Ising model on the checkerboard lattice, with J₁, J₂, J₂′, J₃, J₅′ and h

The infinite checkerboard lattice consists of the integer points (x, y) with x + y odd, with metric R² = x² + y². Only symmetries that also keep the grid of points with x and y both even count. Each site has a spin σ = ±1, and H = Σ J σᵢσⱼ − Σ h σᵢ, counting each pair once, with couplings labelled by symmetry class.

class | R² | example | pairs per site
1 | 2 | (1,0) to (0,1) | 2
2 | 4 | (−1,0) to (1,0) | 1
2′ | 4 | (0,1) to (2,1) | 1
3 | 8 | (−1,0) to (1,2) | 2
5′ | 16 | (0,1) to (4,1) | 1

Bound the ground-state energy per site, E₀, for (J₁, J₂, J₂′, J₃, J₅′, h) = (10, 2, −5, 3, 3, 54), (4, 1, −1, −1, 1, 16), (3, −2, 1, 1, 3, 18) and (3, −2, 1, 1, 1, 12).

With spatial averages M = ⟨σ⟩ and C = ⟨σᵢσⱼ⟩, the energy per site is E = 2J₁C₁ + J₂C₂ + J₂′C₂′ + 2J₃C₃ + J₅′C₅′ − hM. An inequality that holds in every state of a small cluster can be averaged over all the cluster's symmetry images. That makes it a linear constraint on these moments in any configuration, periodic or not. Below, a, b, c, … are the values on a cluster's sites, in order, and brackets give the classes of their pairs. Each step adds a constraint that the last optimum violates, and minimizes E again. The steps were picked from a wider search, with the final certificate known.

For (10, 2, −5, 3, 3, 54), E = −54M + 20C₁ + 2C₂ − 5C₂′ + 6C₃ + 3C₅′. Term by term, E ≥ −90 at the moments (M, C₁, C₂, C₂′, C₃, C₅′) = (1, −1, −1, 1, −1, −1).
On the pair a (1,0), b (0,1) [in class 1], L₁ = ⟨(1−a)(1−b)⟩ = 1 − 2M + C₁ ≥ 0. It was −2 at the last optimum; now linear programming gives E ≥ −50 at (1, 1, −1, 1, −1, −1).
On (−1,0), (1,2) [in class 3], L₂ = ⟨(1−a)(1−b)⟩ = 1 − 2M + C₃ ≥ 0. It was −2; now E ≥ −38 at (1, 1, −1, 1, 1, −1).
On (0,1), (4,1) [in class 5′], L₃ = ⟨(1−a)(1−b)⟩ = 1 − 2M + C₅′ ≥ 0. It was −2; now E ≥ −36 at (0, −1, −1, 1, −1, −1).
On the straight row a (−2,1), b (0,1), c (2,1) [ab, bc in class 2′; ac in 5′], ⟨(a−b+c)²⟩ = 3 − 4C₂′ + 2C₅′ ≥ 1, as the sum is odd, so L₄ = 1 − 2C₂′ + C₅′ ≥ 0. It was −2; now E ≥ −32 at (1, 1, −1, 1, 1, 1).
On (−1,0), (1,0) [in class 2], L₅ = ⟨(1−a)(1−b)⟩ = 1 − 2M + C₂ ≥ 0. It was −2; now E ≥ −31 at (0, −1, −1, 0, −1, −1).
On (0,−1), (−2,1), (2,1) [ab, ac in 3; bc in 5′], (a+b+c)² ≥ 1 gives L₆ = 1 + 2C₃ + C₅′ ≥ 0. It was −2; now E ≥ −30 at (1/3, −1/3, −1/3, 1/3, −1/3, −1/3).
On the square a (0,−1), b (−1,0), c (1,0), d (0,1) [ab, ac, bd, cd in 1; ad, bc in 2], ⟨(a+b+c+d−1)²⟩ = 5 − 8M + 8C₁ + 4C₂ ≥ 1, so L₇ = 1 − 2M + 2C₁ + C₂ ≥ 0. It was −2/3; now E ≥ −59/2 at (1/2, 0, 0, 1/2, 0, 0).
The certificate is E + 59/2 = (37/2)L₁ + 6L₂ + (1/2)L₃ + (5/2)L₄ + (5/4)L₅ + (3/4)L₇, in which no term is negative. From above, a search of periodic cells suggests σ = −1 only at (3,0), (−2,1), (0,1), (3,2), with periods (4,4), (4,−4) (16-site 2√2×2√2 cell). Per cell 16 of 32, 8 of 16, 4 of 16, 16 of 32 and 8 of 16 pairs are antiparallel, which matches the optimum, so E₀ = −59/2.
Relative to the ordering energy (a uniformly random configuration’s energy minus this one’s), 59/2, the gap went 205%, 69%, 29%, 22%, 8.5%, 5.1%, 1.7%, 0, and dropping one constraint reopens it to 63% (L₁), 36% (L₂), 1.7% (L₃), 8.5% (L₄), 8.5% (L₅) or 1.7% (L₇). As C₅′ = −L₁ + L₃ − (1/2)L₅ + (1/2)L₇, any configuration within ε of E₀ has −(2/5)ε ≤ C₅′ ≤ 2ε.

For (4, 1, −1, −1, 1, 16), E = −16M + 8C₁ + C₂ − C₂′ − 2C₃ + C₅′. With L₁ to L₇, E ≥ −21/2 at (1/2, 0, 0, 1/2, 1, 0).
On the sites of L₆, (b+c−a)² ≥ 1 gives L₈ = 1 − 2C₃ + C₅′ ≥ 0. It was −1; now E ≥ −10 at (1/2, 0, 0, 1, 1, 1).
On (−1,0), (1,0), (1,2) [ab in 2; bc in 2′; ac in 3], (a+b−c)² ≥ 1 gives L₉ = 1 + C₂ − C₂′ − C₃ ≥ 0. It was −1; now E ≥ −19/2 at (1/2, 0, 0, 1/2, 1/2, 0).
The certificate is E + 19/2 = (15/2)L₁ + (1/4)L₄ + (1/4)L₅ + (1/4)L₇ + (3/4)L₈ + (1/2)L₉. Take σ = −1 only where 2x + y ≡ 0, 2 mod 8 (8-site cell). Per cell 8 of 16, 4 of 8, 2 of 8, 4 of 16 and 4 of 8 pairs are antiparallel, which matches the optimum, so E₀ = −19/2.
Relative to the ordering energy, 19/2, the gap went 11%, 5.3%, 0, and dropping one constraint reopens it to 79% (L₁), 1.8% (L₄), 5.3% (L₇), 8.8% (L₈) or 5.3% (L₉). Dropping just L₅ costs nothing. For general couplings the multipliers are (h − 2J₂ − J₂′ − 2J₃ − 2J₅′)/2 on L₁, (2J₃ + 2J₅′ − J₂′)/4 on L₄, (2J₂ + J₂′ + 2J₃ + 2J₅′ + h − 4J₁)/4 on L₅, (4J₁ + 2J₂ + J₂′ + 2J₃ + 2J₅′ − h)/4 on L₇, (J₂′ − 2J₃ + 2J₅′)/4 on L₈ and (−J₂′ − 2J₃ − 2J₅′)/2 on L₉. Varying h alone, the proof holds for 15 ≤ h ≤ 17. Below 15 the structure is beaten by σ = −1 only where x ≡ 0 mod 2 (2-site cell), with moments (0, −1, 1, 1, 1, 1). Above 17 it is beaten by σ = +1 everywhere, with moments (1, 1, 1, 1, 1, 1).

For (3, −2, 1, 1, 3, 18), E = −18M + 6C₁ − 2C₂ + C₂′ + 2C₃ + 3C₅′. With L₁ to L₉, E ≥ −38/3 at (1/3, −1/3, 1, −1, −1/3, −1/3).
On (0,1), (2,1) [in class 2′], L₁₀ = ⟨(1−a)(1−b)⟩ = 1 − 2M + C₂′ ≥ 0. It was −2/3; now E ≥ −12 at (1/3, −1/3, 1, −1/3, −1/3, −1/3).
On the square a (1,0), b (0,1), c (2,1), d (1,2) [ab, ac, bd, cd in 1; ad, bc in 2′], ⟨(a+b+c+d−1)²⟩ = 5 − 8M + 8C₁ + 4C₂′ ≥ 1, so L₁₁ = 1 − 2M + 2C₁ + C₂′ ≥ 0. It was −2/3; now E ≥ −34/3 at (1/3, −1/3, 1, 1/3, −1/3, −1/3).
On the sites of L₉, (a−b+c)² ≥ 1 gives L₁₂ = 1 − C₂ − C₂′ + C₃ ≥ 0. It was −2/3; now E ≥ −11 at (1/2, 0, 1, 0, 0, 0).
On a (0,−1), b (−1,0), c (1,0), d (−2,1), e (0,1), f (2,1), g (1,2), add these lines, whose means follow the arrows:
  −(b + c) − 2(d + e + f + g) → −10M
  2eg + bd + ce + cf + fg → 6C₁
  −(ae + bc) → −2C₂
  de + ef → 2C₂′
  bg → C₃
  df → C₅′
  dg − ag → 0, in a further class 4, with R² = 10
Over 2⁷ states the least sum is −6, so L₁₃ = 6 − 10M + 6C₁ − 2C₂ + 2C₂′ + C₃ + C₅′ ≥ 0. It was −1; now E ≥ −52/5 at (3/5, 1/5, 1, 1/5, 1/5, 1/5).
On a (1,−2), b (0,−1), c (2,−1), d (−1,0), e (1,0), f (−2,1), g (0,1), k (2,1), l (−1,2), m (1,2), add:
  −(b + c + d + l) − 2(e + g + k + m) − 3(a + f) → −18M
  2km + ab + ac + df + eg + ek + fl + gm → 9C₁
  −(bg + de) − 2(ck + lm) → −6C₂
  ad + bf + cg + el → 4C₃
  am + fk → 2C₅′
  af − cl → 0, in a further class 6, with R² = 18
Over 2¹⁰ states the least sum is −13, so L₁₄ = 13 − 18M + 9C₁ − 6C₂ + 4C₃ + 2C₅′ ≥ 0. It was −4/5; now E ≥ −92/9 at (5/9, 1/9, 7/9, 1/9, 1/9, 1/9).
The certificate is E + 92/9 = 2L₁ + (7/9)L₂ + (20/9)L₃ + (1/3)L₁₀ + (1/3)L₁₃ + (2/9)L₁₄. Take σ = −1 only at (0,−1), (3,0), (0,1), (0,3), with periods (6,0), (0,6) (18-site 3×3 cell). Per cell 16 of 36, 2 of 18, 8 of 18, 16 of 36 and 8 of 18 pairs are antiparallel, which matches the optimum, so E₀ = −92/9.
Relative to the ordering energy, 92/9, the gap went 24%, 17%, 11%, 7.6%, 1.7%, 0, and dropping one constraint reopens it to 8.9% (L₁), 4.3% (L₂), 17% (L₃), 1.1% (L₁₀), 1.1% (L₁₃) or 1.7% (L₁₄). The simpler choice of σ = −1 only where y ≡ 0 mod 6 (6-site cell) has moments (2/3, 1/3, 1, 1/3, 1/3, 1/3), so the certificate's nonzero term is L₁₃ = 2/3, and it lies (1/3)·(2/3) = 2/9 above the lower bound.

For (3, −2, 1, 1, 1, 12), E = −12M + 6C₁ − 2C₂ + C₂′ + 2C₃ + C₅′. With L₁ to L₁₄, E ≥ −22/3 at (1/3, −1/3, 1/3, 1/3, −1/3, −1/3).
On the sites of L₁₃, add:
  −(a + b + c + e) − 2(d + f + g) → −10M
  2eg + bd + ce + cf + fg → 6C₁
  −bc − 2ae → −3C₂
  ad + af + bg → 3C₃
  df → C₅′
  dg − ag → 0, in class 4
Over 2⁷ states the least sum is −7, so L₁₅ = 7 − 10M + 6C₁ − 3C₂ + 3C₃ + C₅′ ≥ 0. It was −2/3; now E ≥ −43/6 at (1/2, 0, 2/3, 1/6, 0, 0).
The certificate is E + 43/6 = (9/8)L₁ + (7/12)L₂ + (1/6)L₃ + (1/2)L₁₃ + (1/24)L₁₄ + (1/4)L₁₅. Take σ = −1 only where 3x + 2y ≡ 0, 3, 6, 9, 15, 21 mod 24 (24-site cell). Per cell 24 of 48, 4 of 24, 10 of 24, 24 of 48 and 12 of 24 pairs are antiparallel, which matches the optimum, so E₀ = −43/6.
Relative to the ordering energy, 43/6, the gap went 2.3%, 0, and dropping one constraint reopens it to 6.6% (L₁), 2.3% (L₂), 1.2% (L₃), 2.3% (L₁₃), 0.47% (L₁₄) or 2.3% (L₁₅). For general couplings the multipliers are (4J₁ + 6J₂ − 9J₂′ − 12J₃ − 6J₅′ + 3h)/8 on L₁, (2J₂ + 5J₂′ + 12J₃ + 3h − 12J₁ − 6J₅′)/12 on L₂, (2J₂ − J₂′ + 6J₅′)/6 on L₃, J₂′/2 on L₁₃, (3h − 12J₁ − 10J₂ − J₂′ − 12J₃ − 6J₅′)/24 on L₁₄ and (4J₁ + 2J₂ − J₂′ + 4J₃ + 2J₅′ − h)/4 on L₁₅. Varying J₂ alone, the proof holds for −5/2 ≤ J₂ ≤ −19/10. Below −5/2 the structure is beaten by σ = −1 only where y ≡ 0 mod 4 (4-site cell), with moments (1/2, 0, 1, 0, 0, 1).

The searches whose results were kept took 0.9 s.